The magnetization curve of the spin-(½, 1) Heisenberg asymmetric sawtooth chain

Each cell n ∈ ℤ has spins aₙ and bₙ of lengths ½ and 1 (ħ = 1), and

H = H₀ − h Sᶻ_total, with H₀ = Σₙ [aₙ·bₙ + 0.5 bₙ·aₙ₊₁ + 1.5 aₙ·aₙ₊₁].

Bound M, the ground state's Sᶻ per cell, for h ≥ 0.

Bounds on energies, M and h are rounded outwards (lower ones down, upper ones up). Widths come from the printed bounds.

Let e(h) be the ground-state energy per cell. At h = 0.8, the translates of

K = 0.41 a₁·b₁ + 0.59 a₂·b₂ + 0.22 b₁·a₂ + 0.28 b₂·a₃ + 0.86 a₁·a₂ + 0.64 a₂·a₃ − 0.25 aᶻ₁ − 0.33 aᶻ₂ − 0.22 aᶻ₃ − 0.61 bᶻ₁ − 0.19 bᶻ₂

add up to H. The lowest sectors of K begin at −1.381 for total Sᶻ = −½ (18 states), −1.675 for ½ (18), −1.6761 for 3/2 (12) and −1.674 for 5/2 (5). So e(0.8) ≥ −1.677.

Below, L ≤ e comes in the same way from clusters of up to nine spins, with optimized weights. These are separate certificates, which are not printed, and L(0.8) = −1.621 improves on the bound from K. A matrix-product state with ⟨H₀⟩ ≤ ε and magnetization m (both rounded safely) gives e ≤ U = ε − hm, rounded up. Reversing all spins shows that M ≥ 0 for h > 0. A ground state at h is a trial state at h′, so (h′ − h)M ≤ U(h) − L(h′), and the best h′ on each side gives the last column. A cluster certificate proves M = 1.5 for h > 4.534.

h | ε | m | U | L | proved M
0 | −1.0969 | 0.5 | −1.0969 | −1.1063 | within ±0.54
0.4 | −1.0969 | 0.5 | −1.2969 | −1.311 | 0.47 to 0.82
0.8 | −0.9094 | 0.8447 | −1.5851 | −1.621 | 0.68 to 0.97
1.2 | −0.8258 | 0.9305 | −1.9424 | −1.98 | 0.80 to 1.03
1.6 | −0.7578 | 0.9795 | −2.325 | −2.361 | 0.88 to 1.07
2 | −0.6959 | 1.014 | −2.7239 | −2.76 | 0.92 to 1.11
2.4 | −0.6145 | 1.0509 | −3.1366 | −3.175 | 0.96 to 1.14
2.8 | −0.5096 | 1.0912 | −3.5649 | −3.608 | 1.00 to 1.17
3.2 | −0.3742 | 1.1363 | −4.0103 | −4.047 | 1.04 to 1.22
3.6 | −0.1937 | 1.1893 | −4.4751 | −4.499 | 1.08 to 1.28
4 | 0.0658 | 1.2574 | −4.9638 | −4.984 | 1.16 to 1.35
4.4 | 0.5474 | 1.3713 | −5.4863 | −5.502 | 1.25 to 1.48
4.8 | 1.125 | 1.5 | −6.075 | −6.075 | 1.5

The trial states stay at m ≈ 1/2 (1/3 of saturation) from h = 0 to 0.4, but with U − L up to 0.0141 there, M is held only loosely. The trial state at h = 0 has, averaged over n, ⟨aᶻₙ⟩ = −0.113, ⟨bᶻₙ⟩ = 0.613, ⟨aₙ·bₙ⟩ = −0.885, ⟨bₙ·aₙ₊₁⟩ = 0.024 and ⟨aₙ·aₙ₊₁⟩ = −0.149.

At h = 0.4, the rows 0 and 0.8 give (−1.1063 + 1.2969)/0.4 ≤ M ≤ (−1.2969 + 1.621)/0.4. That interval depends on the cluster (a run of sites in the order a₁, b₁, a₂, …) as follows. The row a₁…a₃ beats the −1.677 of K on the same cluster, because K has simple weights in place of the optimal ones.

best of up to three clusters of each length, by the sum of both L | L(0) | L(0.8) | M(0.4) | width, as a part of saturation | time
a₁b₁a₂ | −1.266 | −1.958 | 0.07 to 1.5 | 95% | 0.02 s
a₁…b₂ | −1.266 | −1.942 | 0.07 to 1.5 | 95% | 0.04 s
a₁…a₃ | −1.124 | −1.675 | 0.43 to 0.95 | 35% | 0.07 s
a₁…b₃ | −1.124 | −1.675 | 0.43 to 0.95 | 35% | 0.3 s
a₁…a₄ | −1.111 | −1.634 | 0.46 to 0.85 | 26% | 0.5 s
a₁…b₄ | −1.111 | −1.631 | 0.46 to 0.84 | 25% | 2 s
first table (up to 9 spins) | −1.1063 | −1.621 | 0.47 to 0.82 | 23% | 3 s

The rounded table can't prove an exactly flat plateau, but it limits how wide one can be. A state of magnetization M has ⟨H₀⟩ ≥ L + hM for every row of the first table. To be a ground state it must lie at or below every trial energy, which is possible only between the fields listed here for chosen values of M.

M | ⟨H₀⟩ ≥ | lowest h | highest h
0 | −1.1063 | 0 | (−1.0969 + 1.1063)/0.5 ≤ 0.02
1/2 | −1.1063 | 0 | (−0.9094 + 1.1063)/(0.8447 − 0.5) ≤ 0.58
1 | −0.76 | (−0.76 + 0.9094)/(1 − 0.8447) ≥ 0.96 | (−0.5096 + 0.76)/(1.0912 − 1) ≤ 2.75